Relaxation of a shock in a biased exclusion process with up to 4 particles a site

A particle hops from a site with a to a neighbour with b at rate u(a)v(b) times 3/4 to the right and 1/4 to the left, where u(1…4) = 1, 2, 2, 2 and v(0…3) = 3, 3, 2, 2. Detailed balance makes minus the generator similar to a symmetric H = Σhᵢ on the infinite chain. Bound Δ, the infimum of its positive spectrum over finite changes to the empty chain, the full chain and the kink that is empty on the left and full on the right.

All bounds are rounded outwards (lower ones down, upper ones up). The percentage width comes from the printed bounds, as does the percentage after “more than”, which is rounded up.

By occupations, minus the generator has these nonzero blocks on one bond:
01 10: [[3,−3], [−9,9]]/4, eigenvalues 0, 3
02 11 20: [[6,−6,0], [−9,12,−3], [0,−18,18]]/4, eigenvalues 0, 3, 6
03 12 21 30: [[3,−3,0,0], [−3,6,−3,0], [0,−9,10,−1], [0,0,−9,9]]/2, characteristic polynomial x(2x³ − 28x² + 117x − 144), eigenvalues 0, 2.24, 4.33, 7.43
04 13 22 31 40: [[3,−3,0,0,0], [−3,6,−3,0,0], [0,−6,8,−2,0], [0,0,−9,10,−1], [0,0,0,−9,9]]/2, characteristic polynomial x(16x⁴ − 288x³ + 1796x² − 4536x + 3825), eigenvalues 0, 1.74, 3.48, 5.22, 7.55
14 23 32 41: [[3,−3,0,0], [−6,8,−2,0], [0,−6,8,−2], [0,0,−9,9]]/2, characteristic polynomial x(4x³ − 56x² + 235x − 276), eigenvalues 0, 1.97, 4.96, 7.07
24 33 42: [[1,−1,0], [−3,4,−1], [0,−3,3]], characteristic polynomial x(x² − 8x + 13), eigenvalues 0, 4 − √3, 4 + √3
34 43: [[1,−1], [−3,3]], eigenvalues 0, 4
The largest eigenvalue of any block is at most 38/5. The slowest blocks on two bonds are
001 010 100: [[3,−3,0], [−9,12,−3], [0,−9,9]]/4, characteristic polynomial x(16x² − 96x + 117), eigenvalues 0, (12 − 3√3)/4, (12 + 3√3)/4
3 particles: eigenvalues 0, 1.46, 2.94, 3.85, 4.25, …
4 particles: eigenvalues 0, 1.19, 2.56, 3.42, 3.56, …
5 particles: eigenvalues 0, 1.41, 2.78, 3.12, 3.98, …
6 particles: eigenvalues 0, 1.55, 2.76, 2.94, 3.87, …
7 particles: eigenvalues 0, 1.51, 2.53, 2.92, 3.88, …
8 particles: eigenvalues 0, 1.31, 2.24, 3.07, 3.48, …
9 particles: eigenvalues 0, 1.41, 2.62, 3.36, 4.02, …
244 334 343 424 433 442: [[1,−1,0,0,0,0], [−3,5,−1,−1,0,0], [0,−3,4,0,−1,0], [0,−3,0,4,−1,0], [0,0,−3,−3,7,−1], [0,0,0,0,−3,3]], characteristic polynomial x(x − 4)(x² − 8x + 10)(x² − 12x + 26), eigenvalues 0, 4 − √6, 6 − √10, 4, 4 + √6, …

Upper bounds. A lone particle or hole has the band w(1 − (√3/2)cos k), with w = 3 or 4, so Δ ≤ 0.401924. A kink's sector has exactly one zero mode, so by min–max the second level of any truncation is at least Δ. The configurations …0044…, …001344…, …0010344…, …002244…, …0014344… give [[6,−6,0,0,0], [−6,19,−3,−6,−4], [0,−9,22,0,0], [0,−12,0,26,0], [0,−12,0,0,25]]/4, whose lowest level is about 0.603 and whose second is at most 3.13. A droplet, a few particles in the empty chain or holes in the full one, has no zero mode, so its first level counts. It is taken up to translation, at k = 0. Keeping more and more configurations:
sector of | configurations kept | Δ ≤ | seconds, including any abandoned larger truncations
…0044… | 5, 23, 226 | 3.13, 1.69, 0.892 | 1
…00144… | 7, 29, 272 | 3.33, 1.97, 0.940 | 0.8
…00244… | 8, 32, 290 | 3.59, 2.00, 0.952 | 0.8
…00344… | 7, 29, 272 | 3.18, 1.88, 0.943 | 0.7
…00200… | 3, 5, 9, 15, 31 | 1.51, 1.06, 0.883, 0.833, 0.811 | 0.05
…00300… | 6, 15, 45, 120, 496 | 2.54, 1.71, 1.37, 1.27, 1.22 | 1
…00400… | 7, 22, 95, 372 | 3.91, 2.71, 1.97, 1.74 | 1
…004100… | 12, 45, 238 | 4.29, 3.00, 2.36 | 1
…44244… | 3, 5, 9, 15, 31 | 1.46, 1.15, 1.03, 1.01, 1.01 | 0.04
…44144… | 6, 15, 45, 120, 496 | 2.22, 1.67, 1.46, 1.43, 1.42 | 1
…44044… | 7, 22, 95, 372 | 3.56, 2.42, 1.92, 1.81 | 1
…440344… | 12, 45, 238 | 3.82, 2.73, 2.25 | 1

Lower bounds. Let εₘ be the least nonzero level of m consecutive terms with open ends. Terms more than 1 apart commute, so their products are ≥ 0, and ‖h‖ ≤ 38/5. Squaring the block and adding its translates, as Knabe did, then gives Δ ≥ (mεₘ − 38/5)/(m − 1), which no length below makes positive. More flexibly, a semidefinite program makes Σᵢⱼhᵢhⱼ/(m − |i − j|) − γΣhᵢ/m + Y⊗1 − 1⊗Y ≥ 0 on the block, where Y acts on the excited states of m − 1 terms, within each class of strings that they connect. Over all translates Y cancels and only distant products are missing, so H² ≥ γH and Δ ≥ γ.
m | largest matrix | εₘ ≥ | particles in it | unknowns in Y | γ | seconds
2 | 19 | 1.188 | 4 | 30 | 0.401923 | 0.1
3 | 85 | 0.9236 | 4 | – | not run | 0.04
4 | 381 | 0.7712 | 4 | – | not run | 0.7

What mattered at m = 2. Each version of that inequality is limited by a worst block state (uncertified), whose products at distance 0, 1, … add up to about the best γ, in units of its energy. With Y = 0 it has 39, 61% of its energy on successive terms, whereas Y forces equal shares.
version | % of its energy in the leading parts of h, by particles n on the bond | products by distance | γ
Y = 0 | n = 4: 50, n = 2: 19, n = 3: 17, n = 1: 14 | 2.278, −2.112 | 0.166
full | n = 1: 100 | 3.000, −2.598 | 0.401923

So 0.401923 ≤ Δ ≤ 0.401924, a width of under 0.001% of the upper bound. No kink or droplet has a positive level more than 0.00025% below the lower of the lone particle's and hole's bands.